Second-order bounds on the electron repulsion of ClCHCHCHCHCHCH₂

C₆H₇Cl is the planar all-trans zigzag Cl–CH–CH–CH–CH–CH–CH₂, numbered 1 to 7 in that order. Its chain bonds lie in the yz plane at ±30° to +y, with the even atoms towards +z, and all its angles are 120°. It has Cl1–C2 = 1.73, C2–C3 = 1.35, C3–C4 = 1.45, C4–C5 = 1.36, C5–C6 = 1.46, C6–C7 = 1.35 and C–H = 1.09 Å. Ĥ is the Coulomb Hamiltonian of 8 π electrons (52 more are frozen) in 7 orbitals: π₁² π₂² π₃² π₄² of Hartree–Fock (RHF) in cc-pVDZ, and the 3 virtual π combinations closest to the STO-3G space. Its rounded integrals define a finite-basis problem, not the continuum one. Energies are in Eh, with totals counted from E(RHF) = −690.745 Eh. The Fock levels are π₁ −0.514 (53% on Cl1), π₂ −0.462 (26% on C5), π₃ −0.389, π₄ −0.291 (20% each on C2 and C7), π₅ 0.164 (22% each on C2 and C5), π₆ 0.299 and π₇ 0.398. Percentages are uncertified weights of orbitals on atoms and, below, of vectors in excitations i → a of the RHF determinant (only the largest are listed).

ψ is the lowest of 490 ¹A′ states (in Cs), and A is the electron repulsion, Σ1/r_ij over pairs of the 8 active electrons (in Eh). Operators are projected on these states. Enclose ⟨A⟩ in ψ with a width quadratic in the error of the trial states φ: Ritz vectors in the Hartree–Fock determinant's Krylov spaces. A sharp floor under the second level may be used. Bounds are rounded outwards. Widths are taken from the printed bounds; other table entries, intermediate steps and diagnostics use unrounded values.

As exceptions, shares of the width and ratios quoted in the text come from the printed numbers. The bound s on the sine of φ's angle to ψ is rounded up.

On the ¹A′ states, verified factorizations give A₋ = 5.37 ≤ A ≤ A₊ = 8.7. The second ¹A′ level (26% π₄² → π₅²), rounded down, is β = 0.210. A verified Cholesky factorization of Ĥ − β plus a rank-one term proves that only ψ lies below it (this step needs the whole matrix, and is not timed below). Let E and a be the means in φ, r = (Ĥ − E)φ, σ = ‖r‖ and f = (A − a)φ. By Temple and Eckart, the sine of φ's angle to ψ is at most s = σ/√(σ² + (β − E)²).

For x ⊥ φ, subtracting [Ĥ, |x⟩⟨φ| − |φ⟩⟨x|] from A leaves ⟨A⟩ unchanged since ψ is an eigenstate (the hypervirial theorem). In φ, the mean becomes a′ = a − 2⟨r, x⟩ and the spread ρ = ‖f − Kx‖, where K is Ĥ − E projected off φ. Splitting ψ along and across φ then puts ⟨A⟩ between a′ ∓ 2sρ + s²(A∓ − a′ ∓ 2σ‖x‖), and solving Kx ≈ f removes the term linear in s.

Krylov 6 has E = −0.0764 and σ = 0.006371, so s = 0.006371/√(0.006371² + 0.2864²) ≈ 0.0223. It has a = 5.54925, ‖f‖ = 0.2454 and ⟨r, f⟩ = 9.70×10⁻⁵. On f, K has mean 0.61466 and root mean square 0.65620, so the best multiple is x = (0.61466/0.65620²) f = 1.43 f, with ρ = 0.2454×√(1 − (0.61466/0.65620)²) ≈ 0.0859. With x minimizing ρ among m vectors f, Kf, …:
m | ms | ρ | ‖x‖ | a′ | 2sρ | lower | upper
0 | – | 0.245 | 0 | 5.54925 | 0.0109 | 5.538 | 5.562
1 | 0.8 | 0.0859 | 0.350 | 5.54897 | 0.00382 | 5.5450 | 5.5544
2 | 3 | 0.0480 | 0.423 | 5.54921 | 0.00213 | 5.5469 | 5.5529
4 | 6 | 0.0127 | 0.471 | 5.54917 | 0.000565 | 5.5485 | 5.5514
8 | 9 | 0.00185 | 0.478 | 5.54917 | 8.22×10⁻⁵ | 5.5489 | 5.5509
16 | 12 | 2.87×10⁻⁵ | 0.478 | 5.54918 | 1.28×10⁻⁶ | 5.5490 | 5.5508

At m = 8 the bounds are 5.54917 − 8.22×10⁻⁵ − 0.000495×(0.179 + 0.0061) and 5.54917 + 8.22×10⁻⁵ + 0.000495×(3.151 + 0.0061). The two terms in ρ are then 8.2% of the width, against 91% at m = 0. The last x is 31% π₃ → π₅, 23% π₄ → π₅ and 6.2% π₄ → π₆, and its largest contributions to a′ − a are 0.00037 (π₃ → π₅), −0.00023 (π₄ → π₆) and 0.00015 (π₂ → π₆).

Diagonalization gives 5.5491859, from which these errors are counted. Each row uses the first m within 15% of its best width, and the last column divides its width by 0.137, the distance from RHF's 5.686 to the uncertified true 5.549 (A₋ or A₊ marks a bound no better than that):
φ | dimension | σ | s | error of a | of the last a′ | width at m = 0 | m used | lower | upper | relative width
RHF | 1 | 0.233 | 0.743 | 0.14 | −0.040 | 2.5 | 1 | A₋ | 7.7 | 17
Krylov 2 | 2 | 0.0952 | 0.325 | 0.024 | −0.0028 | 0.69 | 4 | 5.50 | 5.90 | 2.9
Krylov 4 | 4 | 0.0209 | 0.0728 | 0.00053 | −0.00011 | 0.091 | 8 | 5.547 | 5.567 | 0.15
Krylov 6 | 6 | 0.00637 | 0.0223 | 6.2×10⁻⁵ | −3.5×10⁻⁶ | 0.024 | 8 | 5.5489 | 5.5509 | 0.015
Krylov 8 | 8 | 0.00253 | 0.00883 | −0.00018 | −2.3×10⁻⁶ | 0.0090 | 16 | 5.54916 | 5.54943 | 0.0020
Krylov 12 | 12 | 0.000312 | 0.00109 | −4.2×10⁻⁵ | −3.1×10⁻⁸ | 0.0011 | 16 | 5.5491856 | 5.5491897 | 3.0×10⁻⁵

From Krylov 2 to Krylov 12, s falls 300-fold, the plain width 630-fold and the corrected one 98000-fold. The RHF value, 5.68618691, is first excluded by Krylov 4, and Krylov 12 proves that correlation in this space lowers ⟨A⟩ by 0.1369972 to 0.1370014 Eh.

Changing C4–C5 from 1.36 Å, with new orbitals, Krylov 12 gives:
C4–C5 | RHF | range | s | m | ρ | a′ | lower | upper
1.20 Å | 5.77 | [5.44, 8.93] | 0.00064 | 16 | 9.6×10⁻⁶ | 5.6459808 | 5.6459806 | 5.6459822
1.50 Å | 5.62 | [5.3, 8.53] | 0.0018 | 16 | 2.5×10⁻⁵ | 5.4736769 | 5.4736763 | 5.4736860
1.60 Å | 5.58 | [5.25, 8.42] | 0.0024 | 16 | 3.2×10⁻⁵ | 5.424015 | 5.424013 | 5.424032

So ⟨A⟩ falls at each step from 1.20 Å to 1.60 Å.